Rydberg blockade on a 9-site fragment of the simple cubic lattice, at detuning Δ = 0

Among 9 atoms, the blockaded pairs are 1–3, 2–3, 3–4, 3–5, 3–7, 4–6, 4–8, 5–6, 5–9, 7–8, 7–9. No such pair may be doubly excited. In units of half the Rabi frequency, H = −Σ σˣᵢ − Δk on the allowed configurations, where k counts excited atoms and Δ = 0. Bound the lowest energy E₀.

Bounds, including those on Hψ/ψ, ⟨k⟩ and the cliques' levels, are rounded outwards (lower ones down, upper ones up). Widths come from the printed bounds.

Keeping the blockade only inside the cliques {1,3}, {2}, {4,8}, {5,6}, {7,9} enlarges the space, which can only lower the energy. Each clique is then a superatom whose drive grows as √size, with lowest level −√2 > −1.415 and −√1 = −1, so E₀ ≥ −4×1.415 − 1 = −6.66.

Off-diagonal elements are ≤ 0, so E₀ ≥ min Hψ/ψ for any ψ > 0 (Barta). The N(k) configurations with k excitations leave at most F(k) atoms free to be excited. Take ψ = 0.71ᵏ. Then Hψ/ψ (last column) is lowest for an excited set that leaves the most free:
k | N | such a set | its free atoms | F | −k/0.71 − 0.71F ≥
0 | 1 | {} | {1…9} | 9 | −6.39
1 | 9 | {1} | {2,4…9} | 7 | −6.38
2 | 25 | {1,2} | {4…9} | 6 | −7.08
3 | 29 | {1,2,4} | {5,7,9} | 3 | −6.36
4 | 14 | {1,2,4,5} | {7} | 1 | −6.35
5 | 2 | {1,2,4,5,7} | {} | 0 | −7.05
So this ψ gives E₀ ≥ −7.08. From above, ψ = 0.75ᵏ weights the rows by N×0.5625ᵏ ≈ 1, 5.06, 7.91, 5.16, 1.40, 0.113. The unrounded weights give ⟨k⟩ ≥ 2.060, so E₀ ≤ −(2/0.75)⟨k⟩ ≤ −5.49.

Now let ψ be any function of k. Barta gives E₀ ≥ −6.62 if every ratio r(k) = ψ(k+1)/ψ(k) has F(k)r(k) ≤ 6.62 − k/r(k−1). Rounding each down:
  r(0) = 6.62/9 → 0.735
  r(1) = (6.62 − 1/0.735)/7 → 0.751
  r(2) = (6.62 − 2/0.751)/6 → 0.659
  r(3) = (6.62 − 3/0.659)/3 → 0.689
  r(4) = (6.62 − 4/0.689)/1 → 0.814
and finally 6.62 − 5/0.814 ≈ 0.48 ≥ 0. This is a tridiagonal eigenproblem with squared off-diagonals (k+1)F(k) = 9, 14, 18, 12, 5. Rayleigh's upper bound replaces F(k) by its mean (k+1)N(k+1)/N(k), giving 9, 2²×25/9 ≈ 11.1, 3²×29/25 ≈ 10.4, 4²×14/29 ≈ 7.72, 5²×2/14 ≈ 3.57.

Or each excited atom brings its own factor:
atoms | neighbours | factor | true occupation ≈
1, 2 | 1: {3} | 0.89 | 0.46
6, 8, 9 | 6: {4,5} | 0.71 | 0.22
4, 5, 7 | 4: {3,6,8} | 0.71 | 0.17
3 | 3: {1,2,4,5,7} | 0.45 | 0.02
Of the 80 configurations, none is worse than the first of these three:
  {1,2} excited, {4…9} free: −2/0.89 − 6×0.71 ≥ −6.508
  none excited, all free: −2×0.89 − 0.45 − 6×0.71 ≥ −6.490
  {1,2,6,8,9} excited, none free: −2/0.89 − 3/0.71 ≥ −6.473
So E₀ ≥ −6.508, against −7.08 with one factor.

Barta's and Rayleigh's bounds, each optimized separately, with parameters counted after symmetry and widths relative to the 5.6878 that driving provably gains:
  ψ(k), from the two tridiagonal eigenvalues (5 parameters): [−6.6118, −5.5164], 19%
  a factor per excited atom (4 parameters): [−6.4788, −5.6572], 14%
  × a function of k (8 parameters): [−6.3608, −5.6620], 12%
  × a factor per free atom (11 parameters): [−5.7592, −5.6858], 1.3%
  × second-neighbour pair factors (15 parameters): [−5.7224, −5.6865], 0.63%
  eigenvector (all 80 configurations): [−5.6879, −5.6878]

Elsewhere ψ(k) gives [−2.04, −1.91] at Δ = −4, [−12.70, −11.80] at Δ = 2 and [−100.26, −100.17] at Δ = 20. For large Δ the ends approach −5Δ − 5/Δ and −5Δ − 3.57/Δ.